Cutting a C₁₄H₁₄ hydrocarbon with one hexagon into fragments: lower bounds in the Hubbard model

The molecule is C₁₄H₁₄, with the SMILES C=CC=Cc1ccc(C=CC=C)cc1. Its 14 carbons, numbered in that order, have one π orbital each, and the 14 bonds are 1–2–…–12, 13–14, 5–14 and 8–13. The Hamiltonian is H = −t Σ hᵢⱼ + U Σ nᵢ↑nᵢ↓, where hᵢⱼ = Σσ (c†ᵢσ cⱼσ + h.c.) hops along a bond. Here t = 1 and U = 2, so energies are in units of t.

We bound E₀, the lowest energy of this finite lattice model with 14 π electrons, using interacting pieces of at most six atoms.

Bounds are rounded outwards (lower ones down, upper ones up), unless marked “about”. Gaps and percentages come from the printed numbers.

From above, the best determinant found, which breaks spin symmetry with |n↑ − n↓| up to 0.49, gives −10.934 and a matrix-product state of bond dimension 200 gives E₀ ≤ −11.977, with a hopping energy of −16.8. For a lower bound, put xᵢ = nᵢ − 1 and qᵢ = xᵢ²/2. Since Σxᵢ = 0, the on-site terms equal 2Σqᵢ. If H is cut into pieces, E₀ is at least the sum of their lowest eigenvalues, each taken over all electron numbers N and spins S (Anderson's bound).

Start with the connected triples. Each term is shared equally among those of the 16 pieces that contain it. Like pieces share a row.

piece | how many | N, S | energy ≥
−h₁₂ − (1/2)h₂₃ + 2q₁ + q₂ + (2/3)q₃ | 2 | 3, 1/2 | −1.57666
−(1/2)(h₂₃ + h₃₄) + q₂ + (2/3)q₃ + (1/2)q₄ | 2 | 3, 1/2 | −1.03440
−(1/2)h₃₄ − (1/3)h₄₅ + (2/3)q₃ + (1/2)q₄ + (1/3)q₅ | 2 | 3, 1/2 | −0.92041
−(1/3)(h₄₅ + h₅₆) + (1/2)(q₄ + q₆) + (1/3)q₅ | 6 | 3, 1/2 | −0.70837
−(1/3)h₅₆ − (1/2)h₆₇ + (1/3)q₅ + (1/2)(q₆ + q₇) | 4 | 3, 1/2 | −0.94892

So E₀ ≥ −2×1.57666 − 2×1.03440 − 2×0.92041 − 6×0.70837 − 4×0.94892 = −15.10884. The pieces' ground states disagree: ⟨h₂₃⟩ is 0.81 in {1, 2, 3} but 1.22 in {2, 3, 4} (the symmetry-averaged trial state has 0.88), and ⟨q₃⟩ is 0.062 in {1, 2, 3} but 0.196 in {2, 3, 4} (the trial state has 0.171). Moving a little of a term to the piece where it contributes the higher energy raises the sum.

The next table tunes the shares, then adds a free-electron piece that spans the whole graph (its minimum is −Σ|one-electron levels|), and then lets overlapping pieces trade terms Sᵢ·Sⱼ, xᵢxⱼ and longer hops that cancel in the sum. A piece that lies inside a larger one is dropped. A linking piece is a bond that those rings miss, with its neighbours if that makes at most six.

pieces | how many | atoms in each | equal | tuned | free piece | trades | gap/hopping energy | seconds
bonds | 14 | 2 | −21.899 | −21.862 | −15.779 | −15.779 | 23% | 1.2
stars (an atom and its neighbours) | 12 | 3–4 | −14.359 | −13.292 | −13.259 | −13.241 | 7.5% | 1.5
connected triples | 16 | 3 | −15.109 | −14.146 | −13.608 | −13.578 | 9.5% | 1.7
hexagons with linking pieces | 7 | 4–6 | −14.357 | −12.986 | −12.954 | −12.507 | 3.2% | 7.0
connected sets of four | 20 | 4 | −15.206 | −13.160 | −13.116 | −12.596 | 3.7% | 5.3
bonds with all their neighbours | 12 | 4–5 | −14.511 | −13.109 | −13.062 | −12.443 | 2.8% | 3.9

For the bonds with all their neighbours, the three steps remove 55%, 2% and 24% of the equal shares' gap. The bonds with all their neighbours end above the hexagons with linking pieces, although the latter have up to six atoms. Without the free piece, the tuned bonds do worse than simply dropping U, which gives about −17.88.

Here is a whole certificate on the hexagons with linking pieces, with the shares from the column “trades” rounded. Copies are images under the symmetries of H. A piece's slack is its mean in the symmetry-averaged trial state less its bound.

piece | copies | N, S | energy ≥ | slack
−0.98h₁₂ − 0.03h₁₄ − 0.63h₂₃ − 0.24h₃₄ + 2q₁ + 2.05q₂ + 0.78q₃ + 0.07q₄ − 0.01x₂x₃ − 0.08x₂x₄ − 0.25x₃x₄ + 0.09S₂·S₃ + 0.03S₂·S₄ − 0.29S₃·S₄ | 2 | 4, 0 | −1.566 | 0.014
−0.35h₂₃ − 0.12h₂₅ − 0.57h₃₄ − 0.4h₄₅ − 0.05q₂ + 1.31q₃ + 1.29q₄ + 0.03q₅ + 0.01x₂x₃ + 0.08x₂x₄ + 0.36x₃x₄ − 0.09x₃x₅ − 0.18x₄x₅ − 0.09S₂·S₃ − 0.03S₂·S₄ + 0.33S₃·S₄ + 0.07S₃·S₅ − 0.1S₄·S₅ | 2 | 4, 0 | −1.216 | 0.021
−0.2h₃₄ − 0.08(h₃₆ + h₃,₁₄) − 0.43h₄₅ − 0.34(h₅₆ + h₅,₁₄) − 0.09q₃ + 0.64q₄ + 2.06q₅ + 0.08(q₆ + q₁₄) − 0.11x₃x₄ + 0.09x₃x₅ + 0.18x₄x₅ + 0.05(x₅x₆ + x₅x₁₄) − 0.04x₆x₁₄ − 0.04S₃·S₄ − 0.07S₃·S₅ + 0.1S₄·S₅ + 0.03(S₅·S₆ + S₅·S₁₄) + 0.06S₆·S₁₄ | 2 | 4, 1 or 6, 1 | −0.952 | 0.097
−0.33(h₅₆ + h₅,₁₄ + h₇₈ + h₈,₁₃) − 0.21h₅₈ − 0.86(h₆₇ + h₁₃,₁₄) + 0.14(h₆,₁₃ + h₇,₁₄) − 0.09(q₅ + q₈) + 1.92(q₆ + q₇ + q₁₃ + q₁₄) − 0.05(x₅x₆ + x₅x₁₄ + x₇x₈ + x₈x₁₃) + 0.04(x₆x₁₄ + x₇x₁₃) − 0.03(S₅·S₆ + S₅·S₁₄ + S₇·S₈ + S₈·S₁₃) − 0.06(S₆·S₁₄ + S₇·S₁₃) | 1 | 6, 0 | −2.532 | 0.112
−0.02(h₁₂ + h₂₃ + h₁₀,₁₁ + h₁₁,₁₂) + 0.03(h₁₄ + h₉,₁₂) + 0.12(h₂₅ + h₈,₁₁) + 0.01(h₃₄ + h₉,₁₀) + 0.08(h₃₆ + h₃,₁₄ + h₇,₁₀ + h₁₀,₁₃) − 0.17(h₄₅ + h₈₉) − 0.33(h₅₆ + h₅,₁₄ + h₇₈ + h₈,₁₃) + 0.21h₅₈ − 0.14(h₆₇ + h₆,₁₃ + h₇,₁₄ + h₁₃,₁₄) | 1 | free | −2.524 | 0.170

So E₀ ≥ −2×1.566 − 2×1.216 − 2×0.952 − 2.532 − 2.524 = −12.524. The slacks of all copies add up to 0.546, which is this certificate's gap up to rounding, and 36% of that lies in the piece on {3, 4, 5, 6, 14} and its image. The best entry in the table of all the cuts gives −12.443 ≤ E₀ ≤ −11.977.